Four electrons on a sphere

Four electrons move on a continuous sphere of radius R = 2 bohr. In units of R and ħ²/mR², and with angular momenta l, H = Σ½lᵢ² + ΣV over six pairs, with V = 2/r along the chord r. E is the lowest level of symmetry ¹Sᵉ.

Bounds are rounded outwards (lower ones down, upper ones up). Gaps come from the printed numbers.

Shells l = 0, 1, 2, 3, … have energies 0, 1, 3, 6, … This symmetry first occurs in the configuration s²p², and has 1, 1, 1, 1, 3, 2, 3, … multiplets at kinetic energies 2, 4, 5, 6, 8, 10, 12, … So r ≤ 2 gives E ≥ 2 + 6 × 1 = 8.

In Legendre polynomials 1/r = ΣPₖ and r = 4/3 − (4/5)P₁ − (4/21)P₂ − … By exchange symmetry and angular momentum J, that state and the first of some other symmetries have these numbers of pairs.
pair | J | ⟨1/r⟩ = ⟨P₀⟩ + ⟨P₁⟩ + … | ⟨r⟩ | ¹Sᵉ | ³Pᵉ | ¹Dᵉ | ⁵S°
s², symmetric | 0 | 1 | 4/3 | 1 | 1 | 1 | 0
sp, antisymmetric | 1 | 1 − 1/3 = 2/3 | 8/5 | 3 | 3 | 3 | 3
sp, symmetric | 1 | 1 + 1/3 = 4/3 | 16/15 | 1 | 1 | 1 | 0
p², antisymmetric | 1 | 1 + 0 − 1/5 = 4/5 | 48/35 | 0 | 1 | 0 | 3
p², symmetric | 0 | 1 + 0 + 2/5 = 7/5 | 44/35 | 1 | 0 | 0 | 0
p², symmetric | 2 | 1 + 0 + 1/25 = 26/25 | 232/175 | 0 | 0 | 1 | 0
For ¹Sᵉ, first order is 2 + 2 × (1.0000 + 2.0000 + 1.3333 + 1.4000), so E ≤ 13.467. Bazley's V ≥ Π(ΠV⁻¹Π)⁻¹Π, with Π projecting on this configuration, puts 1/⟨r⟩ for ⟨1/r⟩, giving 2 + 2 × (0.7500 + 1.8750 + 0.9375 + 0.7955) ≈ 10.716, but the untouched levels start at 4, so only that much is proved.

Projecting V + c on all products under a kinetic cut leaves the others above cut − 6c. For example 1/(V + 2.5) ≈ 0.240 − 0.0697P₁ − 0.0393P₂ − 0.0251P₃ − … Against Rayleigh–Ritz there, relative to the Coulomb shift 10.0:
cut | multiplets | c | lower | upper | gap | time
8 | 4 | 0 | 8.000 | 12.258 | 43% | 60 ms
13 | 12 | 0.1 | 11.768 | 12.072 | 3.0% | 0.18 s
19 | 28 | 1.1 | 11.840 | 12.021 | 1.8% | 0.60 s
27 | 60 | 2.5 | 11.884 | 11.999 | 1.2% | 3.5 s
At the last cut c = 0 would give 11.856. Altogether 11.884 ≤ E ≤ 11.999. In the trial state's main configurations, the projected (and trial) state has weight 0.791 (0.750) in s²p², 0.121 (0.133) in p⁴, 0.058 (0.073) in s²d², 0.014 (0.022) in sp²d and 0.011 (0.014) in spdf, and its pairs average P₁ ≈ −0.196 (−0.199), P₂ ≈ 0.007 (−0.003) and P₃ ≈ −0.032 (−0.037).

The same method encloses those other symmetries' lowest levels.
symmetry | first in | first order | lowest level | against E
³Pᵉ | s²p² | 2 + 2 × (1.0000 + 2.0000 + 1.3333 + 0.8000) ≈ 12.267 | [11.269, 11.359] | 0.525 to 0.730 below
¹Dᵉ | s²p² | 2 + 2 × (1.0000 + 2.0000 + 1.3333 + 1.0400) ≈ 12.747 | [11.525, 11.625] | 0.259 to 0.474 below
⁵S° | sp³ | 3 + 2 × (2.0000 + 2.4000) ≈ 11.800 | [11.6020, 11.6119] | 0.2721 to 0.3970 below